Josephson-coupled rotors on a tree of six sites

Each site has an angle θᵢ of period 2π, with Lᵢ = −i∂/∂θᵢ and θᵢⱼ = θᵢ − θⱼ. Enclose the lowest eigenvalue E₀ of
  (a) H = L₁² + 3L₂² + 3L₃² + L₄² + 3L₅² + 3L₆² − 60 cos θ₁₂ − 60 cos θ₂₃ − 40 cos θ₃₄ − 40 cos θ₄₅ − 40 cos θ₄₆
  (b) H = 3L₁² + 3L₂² + L₃² + 2L₄² + 3L₅² + 3L₆² − 30 cos θ₁₂ − 60 cos θ₂₃ − 60 cos θ₃₄ − 60 cos θ₄₅ − 60 cos θ₄₆
  (c) H = 3L₁² + 3L₂² + 2L₃² + 2L₄² + 2L₅² + 2L₆² − 40 cos θ₁₂ − 16 cos θ₂₃ − 6 cos θ₃₄ − 6 cos θ₄₅ − 16 cos θ₄₆
  (d) H = 2L₁² + 2L₂² + L₃² + L₄² + L₅² + 2L₆² − 12 cos θ₁₂ − 40 cos θ₂₃ − 40 cos θ₃₄ − 12 cos θ₄₅ − 60 cos θ₄₆

Bounds are rounded outwards (lower ones down, upper ones up). Percentages come from the rounded numbers as printed.

(a) For positive ψ, the least value of Hψ/ψ is a lower bound (Barta). Take ln ψ = 2 cos θ₁₂ + (3/2) cos θ₂₃ + (3/2) cos θ₃₄ + (3/2) cos θ₄₅ + 2 cos θ₄₆. With aᵢⱼ for its coefficients and sᵢ = Σⱼ aᵢⱼ, Lᵢ²ψ/ψ = Σⱼ aᵢⱼ cos θᵢⱼ − (Σⱼ aᵢⱼ sin θᵢⱼ)², and by Cauchy–Schwarz the square is at most sᵢΣⱼ aᵢⱼ sin²θᵢⱼ. The sites have s = 2, 7/2, 3, 5, 3/2, 2. For H = Σ CᵢLᵢ² − Σ Jᵢⱼ cos θᵢⱼ, a bond with cosine c then contributes at least −aᵢⱼ(Cᵢsᵢ + Cⱼsⱼ)(1 − c²) − [Jᵢⱼ − aᵢⱼ(Cᵢ + Cⱼ)]c:
  1–2: −25(1 − c²) − 52c ≥ −52, at c = 1
  2–3: −(117/4)(1 − c²) − 51c ≥ −2677/52, at c = 34/39
  3–4: −21(1 − c²) − 34c ≥ −730/21, at c = 17/21
  4–5: −(57/4)(1 − c²) − 34c ≥ −34, at c = 1
  4–6: −22(1 − c²) − 32c ≥ −370/11, at c = 8/11
Adding the minima, E₀ ≥ −205.8791.

For an upper bound, take cos¹⁰(θ₁₂/2) cos⁸(θ₂₃/2) cos⁸(θ₃₄/2) cos⁸(θ₄₅/2) cos⁸(θ₄₆/2). These bonds form a tree, so their angles are independent. A power n has ⟨cos θ⟩ = n/(n + 1), and adds n²/(8n − 4) to ⟨L²⟩ at each end. So ⟨H⟩ = 4·(25/19) + 6·(16/15) + 4·(16/15) + 4·(16/15) + 4·(16/15) − 60·(10/11) − 60·(8/9) − 40·(8/9) − 40·(8/9) − 40·(8/9) ≤ −190.0822.

Hence −205.8791 ≤ E₀ ≤ −190.0822, a gap of 32% of the trial energy's height above the classical minimum (240 − 190.0822 = 49.9178).

(b) Take ln ψ = cos θ₁₂ + 2 cos θ₂₃ + 2 cos θ₃₄ + (3/2) cos θ₄₅ + (3/2) cos θ₄₆. The sites have s = 1, 3, 4, 5, 3/2, 3/2. The bonds give
  1–2: −12(1 − c²) − 24c ≥ −24, at c = 1
  2–3: −26(1 − c²) − 52c ≥ −52, at c = 1
  3–4: −28(1 − c²) − 54c ≥ −1513/28, at c = 27/28
  4–5, 4–6: −(87/4)(1 − c²) − (105/2)c ≥ −105/2, at c = 1
Adding the minima, E₀ ≥ −6581/28 ≥ −235.0358.

For an upper bound, take cos⁶(θ₁₂/2) cos¹⁰(θ₂₃/2) cos¹²(θ₃₄/2) cos⁸(θ₄₅/2) cos⁸(θ₄₆/2). So ⟨H⟩ = 6·(9/11) + 4·(25/19) + 3·(36/23) + 5·(16/15) + 5·(16/15) − 30·(6/7) − 60·(10/11) − 60·(12/13) − 60·(8/9) − 60·(8/9) ≤ −216.7764.

Hence −235.0358 ≤ E₀ ≤ −216.7764, a gap of 34% of the trial energy's height above the classical minimum (270 − 216.7764 = 53.2236).

(c) Take ln ψ = (3/2) cos θ₁₂ + (1/2) cos θ₂₃ + (1/2) cos θ₃₄ + (1/2) cos θ₄₅ + cos θ₄₆. The sites have s = 3/2, 2, 1, 2, 1/2, 1. The bonds give
  1–2: −(63/4)(1 − c²) − 31c ≥ −7813/252, at c = 62/63
  2–3: −4(1 − c²) − (27/2)c ≥ −27/2, at c = 1
  3–4: −3(1 − c²) − 4c ≥ −13/3, at c = 2/3
  4–5: −(5/2)(1 − c²) − 4c ≥ −41/10, at c = 4/5
  4–6: −6(1 − c²) − 12c ≥ −12, at c = 1
Adding the minima, E₀ ≥ −64.9374.

For an upper bound, take cos⁶(θ₁₂/2) cos⁴(θ₂₃/2) cos²(θ₃₄/2) cos²(θ₄₅/2) cos⁴(θ₄₆/2). So ⟨H⟩ = 6·(9/11) + 5·(4/7) + 4·(1/3) + 4·(1/3) + 4·(4/7) − 40·(6/7) − 16·(4/5) − 6·(2/3) − 6·(2/3) − 16·(4/5) ≤ −55.1670.

Hence −64.9374 ≤ E₀ ≤ −55.1670, a gap of 34% of the trial energy's height above the classical minimum (84 − 55.167 = 28.833).

(d) Take ln ψ = (1/2) cos θ₁₂ + 2 cos θ₂₃ + 2 cos θ₃₄ + cos θ₄₅ + (5/2) cos θ₄₆. The sites have s = 1/2, 5/2, 4, 11/2, 1, 5/2. The bonds give
  1–2: −3(1 − c²) − 10c ≥ −10, at c = 1
  2–3: −18(1 − c²) − 34c ≥ −613/18, at c = 17/18
  3–4: −19(1 − c²) − 36c ≥ −685/19, at c = 18/19
  4–5: −(13/2)(1 − c²) − 10c ≥ −269/26, at c = 10/13
  4–6: −(105/4)(1 − c²) − (105/2)c ≥ −105/2, at c = 1
Adding the minima, E₀ ≥ −142.9544.

For an upper bound, take cos⁴(θ₁₂/2) cos¹⁰(θ₂₃/2) cos¹²(θ₃₄/2) cos⁶(θ₄₅/2) cos¹²(θ₄₆/2). So ⟨H⟩ = 4·(4/7) + 3·(25/19) + 2·(36/23) + 2·(9/11) + 3·(36/23) − 12·(4/5) − 40·(10/11) − 40·(12/13) − 12·(6/7) − 60·(12/13) ≤ −132.8615.

Hence −142.9544 ≤ E₀ ≤ −132.8615, a gap of 32% of the trial energy's height above the classical minimum (164 − 132.8615 = 31.1385).